A sum of squares for a Heisenberg magnet on a triangle with three tails

Site i has spin sᵢ and spin vector Sᵢ (ħ = 1). Enclose the lowest eigenvalue E₀ of
  H = 4S₁·S₂ + 4S₁·S₃ + S₁·S₄ + 4S₂·S₃ + S₂·S₅ + S₃·S₆, with all spins 1/2

The aim is to write the energy as a constant plus squares A†A, whose means cannot be negative. Write [i j] for 4Sᵢ·Sⱼ. For spins ½, [i j]² = 3 − 2[i j] and [i j][j k] + [j k][i j] = 2[i k]. H is unchanged by the site permutations (1 2 3)(4 5 6) and (1 2)(4 5). Average the ground state over the group that these generate, and write ≃ between operators that then have equal means. Let K = 4H ≃ 12[1 2] + 3[1 4], and take
  A₁ = 9 + 2[1 2] + [1 3] + 2[2 3] + 2[2 5]
    A₁² = 120 + 32[1 2] + 24[1 3] + 32[2 3] + 28[2 5] + 8[1 5] + 4[1 3][2 5] + 8[3 5] ≃ 120 + 88[1 2] + 28[1 4] + 16[1 5] + 4[1 4][2 3]
  A₂ = [1 3] − [1 5] − [2 5] − [3 5]
    A₂² = 12 − 4[3 5] − 2[1 3][2 5] − 4[1 5] + 2[1 2] − 2[2 5] + 2[2 3] ≃ 12 − 8[1 5] − 2[1 4][2 3] + 4[1 2] − 2[1 4]
Let W = A₁² + 2A₂², and compare it with the energy term by term:
operator | coefficient in W | in 8K
[1 2] | 88 + 2·4 = 96 | 96
[1 4] | 28 + 2·(−2) = 24 | 24
[1 5] | 16 + 2·(−8) = 0 | 0
[1 4][2 3] | 4 + 2·(−2) = 0 | 0
1 | 120 + 2·12 = 144 | 0
So 8K ≃ W − 144. As ⟨W⟩ ≥ 0, 4E₀ ≥ −18.

For an upper bound, take 2a + 2b + 2c + d, where a = (1,2)(3,6)(4,5), b = (1,3)(2,5)(4,6), c = (1,4)(2,3)(5,6), d = (1,4)(2,5)(3,6) are products of singlets (↑↓ − ↓↑)/√2. Between two of them, Sᵢ·Sⱼ is −3/4 or 3/4 times the overlap if their bonds link i to j in an odd or even number of steps, and otherwise 0. So
  ⟨a|H|a⟩ = (3/4)(−4 − 1) = −15/4
  ⟨a|b⟩ = 1/4, ⟨a|H|b⟩ = (3/16)(−4 − 4 − 1 + 4 − 1 − 1) = −21/16
  ⟨a|c⟩ = 1/4, ⟨a|H|c⟩ = (3/16)(−4 + 4 − 1 − 4 − 1 − 1) = −21/16
  ⟨a|d⟩ = 1/2, ⟨a|H|d⟩ = (3/8)(−4 − 1 − 1 − 1) = −21/8
  ⟨b|H|b⟩ = (3/4)(−4 − 1) = −15/4
  ⟨b|c⟩ = 1/4, ⟨b|H|c⟩ = (3/16)(4 − 4 − 1 − 4 − 1 − 1) = −21/16
  ⟨b|d⟩ = 1/2, ⟨b|H|d⟩ = (3/8)(−4 − 1 − 1 − 1) = −21/8
  ⟨c|H|c⟩ = (3/4)(−1 − 4) = −15/4
  ⟨c|d⟩ = 1/2, ⟨c|H|d⟩ = (3/8)(−1 − 4 − 1 − 1) = −21/8
  ⟨d|H|d⟩ = (3/4)(−1 − 1 − 1) = −9/4
and ⟨H⟩ = [4·(−15/4) + 8·(−21/16) + 8·(−21/16) + 4·(−21/8) + 4·(−15/4) + 8·(−21/16) + 4·(−21/8) + 4·(−15/4) + 4·(−21/8) − 9/4]/[4 + 8·(1/4) + 8·(1/4) + 4·(1/2) + 4 + 8·(1/4) + 4·(1/2) + 4 + 4·(1/2) + 1] = −4.41.

Hence −4.5 ≤ E₀ ≤ −4.41, a gap of 2.0% of the trial energy's depth below the spectrum's mean (at 0). Numerically (uncertified) E₀ ≈ −4.4123, so the lower bound has 97% of the slack.